XY ladder of six spins with a mode that reaches one spin

With Pauli matrices X, Y, Z, and no cut-off on the quanta, whose energy is the unit,
H = h + a†a + gV(a + a†), g = 0.8,
h = −0.5(X₁X₂ + Y₁Y₂ + X₁X₄ + Y₁Y₄ + X₂X₃ + Y₂Y₃ + X₂X₅ + Y₂Y₅ + X₃X₆ + Y₃Y₆ + X₄X₅ + Y₄Y₅ + X₅X₆ + Y₅Y₆),
V = X₂.
Enclose the lowest energy E.

Bounds are rounded outwards (lower ones down, upper ones up). Gaps come from the printed numbers.

h has the lowest level −4.534. With |A|² = A†A, dropping |a + gV|² leaves h − 0.64V² ≥ −5.175, where
V² = 1.
The bound ignores the commutators
C = [h, V] = i(Y₁Z₂ + Z₂Y₃ + Z₂Y₅),
D = [V, C] = 2(Y₁Y₂ + Y₂Y₃ + Y₂Y₅),
C†C = 3 + 2(Y₁Y₃ + Y₁Y₅ + Y₃Y₅).

Eigenstates have ⟨[H, Va]⟩ = ⟨(C − V)a − gV²⟩ = 0. Adding cg times this and its adjoint turns the square into |a + g(1 − c)V − gcC|², and leaves h − g²[(1 + c²)V² − c(1 − c)D + c²C†C]. Its lowest level, a lower bound on E for any c, is at least −5.078 at c = 0.05, −5.019 at 0.1, −4.993 at 0.15, −5.000 at 0.2 and −5.036 at 0.25 (near the best of eleven values tried, 20 ms in all). For c = 0.15 the operator is
h − 0.6544V² + 0.0816D − 0.0144C†C = −0.6976 − 0.5(X₁X₂ + X₁X₄ + Y₁Y₄ + X₂X₃ + X₂X₅ + X₃X₆ + Y₃Y₆ + X₄X₅ + Y₄Y₅ + X₅X₆ + Y₅Y₆) − 0.3368(Y₁Y₂ + Y₂Y₃ + Y₂Y₅) − 0.0288(Y₁Y₃ + Y₁Y₅ + Y₃Y₅).

The adiabatic bound works with the coordinate q = (a + a†)/2 instead. The zero-point energy of an oscillator of frequency κ gives a†a ≥ (1 − κ²)q² − (1 − κ)/2, and what is left can be minimized at each q. The lowest level of h + 1.6qV is concave in q, so it lies above its chords, and its slope is at most 1.6 in size. At q = 0, ±0.2, …, ±1 it is at least −4.535, −4.634, −4.852, −5.115, −5.397, −5.69. With κ = 0.35 the worst piece is −4.225 − 1.465q + 0.8775q² − 0.325, at q ≈ 0.835, so E ≥ −5.162. A finer and wider grid gives −5.161 at κ = 0.35, and a coherent state at q = 0.7 gives E ≤ −4.763.

Ritz gives −4.796 with 1 quantum, −4.866 with 2 and −4.88855 with 4. From below, E ≥ x if every 64×64 pivot Fₙ = h + n − x − (n + 1)g²VFₙ₊₁⁻¹V is positive, where a completed square shows Fₙ ≥ n/2 for large n. With that and Ritz at 16 quanta, E is in [−4.8891958, −4.8891957] (90 ms). Relative to the shift from h's level (≈ 0.355) the gaps are 81% (square), 29% (commutator) and 77% (adiabatic).

uncertified means | h | D | C†C
lowest level at c = 0 | −4.53 | 3.64 | 5.77
at c = 0.15 | −4.51 | 3.08 | 5.23
Ritz state, with ⟨a†a⟩ ≈ 0.32 | −4.37 | 2.50 | 5.06

As g varies, with the lower bounds on the left:
g | square | commutator (c) | adiabatic (κ) | E | coherent state
0.2 | −4.575 | −4.562 (0.15) | −4.578 (0.92) | [−4.553, −4.552] | −4.534
0.4 | −4.695 | −4.646 (0.15) | −4.703 (0.75) | [−4.612, −4.611] | −4.534
0.6 | −4.895 | −4.788 (0.15) | −4.897 (0.5) | [−4.719, −4.718] | −4.574
0.8 | −5.175 | −4.993 (0.15) | −5.161 (0.35) | [−4.890, −4.889] | −4.763
1.2 | −5.975 | −5.629 (0.15) | −5.927 (0.15) | [−5.511, −5.510] | −5.470
1.6 | −7.095 | −6.624 (0.1) | −7.022 (0.1) | [−6.555, −6.554] | −6.545